Ising triangular-lattice fragment of five spins with a uniform cavity mode

With Pauli matrices X, Y, Z, and no cut-off on the quanta, whose energy is the unit,
H = h + a†a + gV(a + a†), g = 0.3,
h = 0.25(Z₁ + Z₂ + Z₃ + Z₄ + Z₅) + 0.5(Z₁Z₂ + Z₂Z₃ + Z₃Z₄ + Z₃Z₅ + Z₄Z₅),
V = X₁ + X₂ + X₃ + X₄ + X₅.
Enclose the lowest energy E.

Bounds, which may include a small safety margin, are rounded outwards (lower ones down, upper ones up). Gaps come from the printed numbers.

h has the lowest level −1.750. With |A|² = A†A, dropping |a + gV|² leaves h − 0.09V² ≥ −2.920, where
V² = 5 + 2(X₁X₂ + X₁X₃ + X₁X₄ + X₁X₅ + X₂X₃ + X₂X₄ + X₂X₅ + X₃X₄ + X₃X₅ + X₄X₅).
The bound ignores the commutators
C = [h, V] = 0.5i(Y₁ + Y₂ + Y₃ + Y₄ + Y₅) + i(Y₁Z₂ + Z₁Y₂ + Y₂Z₃ + Z₂Y₃ + Y₃Z₄ + Z₃Y₄ + Y₃Z₅ + Z₃Y₅ + Y₄Z₅ + Z₄Y₅),
D = [V, C] = −Z₁ − Z₂ − Z₃ − Z₄ − Z₅ + 4(Y₁Y₂ − Z₁Z₂ + Y₂Y₃ − Z₂Z₃ + Y₃Y₄ − Z₃Z₄ + Y₃Y₅ − Z₃Z₅ + Y₄Y₅ − Z₄Z₅),
C†C = 11.25 + Z₁ + 2(Z₂ + Z₄ + Z₅) + 3Z₃ + 2(X₁X₂ + Z₁Z₃ + X₂X₃ + Z₂Z₄ + Z₂Z₅ + X₃X₄ + Z₃Z₄ + X₃X₅ + Z₃Z₅ + X₄X₅ + Z₄Z₅) + 0.5(Y₁Y₂ + Y₁Y₄ + Y₁Y₅ + Y₂Y₃) + 2.5(Y₁Y₃ + Y₂Y₄ + Y₂Y₅ + Y₃Y₄ + Y₃Y₅ + Y₄Y₅) + Y₁Y₂Z₃ + Z₁Y₂Y₃ + Y₁Z₂Y₄ + Z₁Y₂Y₄ + Y₁Z₂Y₅ + Z₁Y₂Y₅ + Y₁Y₃Z₄ + Y₁Z₃Y₄ + Y₁Y₃Z₅ + Y₁Z₃Y₅ + Y₁Y₄Z₅ + Y₁Z₄Y₅ + Y₂Y₃Z₄ + Z₂Y₃Y₄ + Y₂Y₃Z₅ + Z₂Y₃Y₅ + Y₂Y₄Z₅ + Y₂Z₄Y₅ + 2(Y₁Z₂Y₃ + Y₂Z₃Y₄ + Y₂Z₃Y₅ + Y₃Y₄Z₅ + Y₃Z₄Y₅ + Z₃Y₄Y₅) + 2(Y₁Z₂Y₃Z₄ + Y₁Z₂Z₃Y₄ + Z₁Y₂Y₃Z₄ + Z₁Y₂Z₃Y₄ + Y₁Z₂Y₃Z₅ + Y₁Z₂Z₃Y₅ + Z₁Y₂Y₃Z₅ + Z₁Y₂Z₃Y₅ + Y₁Z₂Y₄Z₅ + Y₁Z₂Z₄Y₅ + Z₁Y₂Y₄Z₅ + Z₁Y₂Z₄Y₅ + Y₂Z₃Y₄Z₅ + Y₂Z₃Z₄Y₅ + Z₂Y₃Y₄Z₅ + Z₂Y₃Z₄Y₅).

Eigenstates have ⟨[H, Va]⟩ = ⟨(C − V)a − gV²⟩ = 0. Adding cg times this and its adjoint turns the square into |a + g(1 − c)V − gcC|², and leaves h − g²[(1 + c²)V² − c(1 − c)D + c²C†C]. Its lowest level, a lower bound on E for any c, is at least −2.858 at c = 0.05, −2.820 at 0.1, −2.807 at 0.15, −2.818 at 0.2 and −2.855 at 0.25 (near the best of eleven values tried, 20 ms in all). For c = 0.15 the operator is
h − 0.092025V² + 0.011475D − 0.002025C†C.

The adiabatic bound works with the coordinate q = (a + a†)/2 instead. The zero-point energy of an oscillator of frequency κ gives a†a ≥ (1 − κ²)q² − (1 − κ)/2, and what is left can be minimized at each q. The lowest level of h + 0.6qV is concave in q, so it lies above its chords, and its slope is at most 3 in size. At q = 0, ±0.25, …, ±1.75 it is at least −1.751, −1.904, −2.312, −2.873, −3.508, −4.181, −4.875, −5.583. With κ = 0.15 the worst piece is −0.711 − 2.776q + 0.9775q² − 0.425, at q ≈ 1.420, so E ≥ −3.107. A finer and wider grid gives −3.105 at κ = 0.1, and a coherent state at q = 1.375 gives E ≤ −2.635.

Ritz gives −2.072 with 1 quantum, −2.312 with 2, −2.585 with 4 and −2.6758 with 8. From below, E ≥ x if every 32×32 pivot Fₙ = h + n − x − (n + 1)g²VFₙ₊₁⁻¹V is positive, where a completed square shows Fₙ ≥ n/2 for large n. With that and Ritz at 23 quanta, E is in [−2.6770242, −2.6770241] (80 ms). Relative to the shift from h's level (≈ 0.927) the gaps are 26% (square), 14% (commutator) and 46% (adiabatic).

uncertified means | h | V² | D | C†C
lowest level at c = 0 | −1.19 | 19.19 | 16.46 | 11.78
at c = 0.15 | −1.05 | 20.57 | 14.38 | 12.34
Ritz state, with ⟨a†a⟩ ≈ 1.8 | −0.80 | 21.75 | 10.89 | 19.56

As g varies, with the lower bounds on the left:
g | square | commutator (c) | adiabatic (κ) | E | coherent state
0.075 | −1.791 | −1.779 (0.25) | −1.793 (0.92) | [−1.770, −1.769] | −1.749
0.15 | −1.931 | −1.882 (0.25) | −1.935 (0.65) | [−1.839, −1.838] | −1.749
0.225 | −2.256 | −2.155 (0.2) | −2.312 (0.25) | [−2.042, −2.041] | −1.885
0.3 | −2.920 | −2.807 (0.15) | −3.105 (0.1) | [−2.678, −2.677] | −2.635
0.45 | −5.395 | −5.334 (0.1) | −5.746 (0.05) | [−5.266, −5.265] | −5.257
0.6 | −9.193 | −9.155 (0.05) | −9.615 (0.05) | [−9.120, −9.119] | −9.116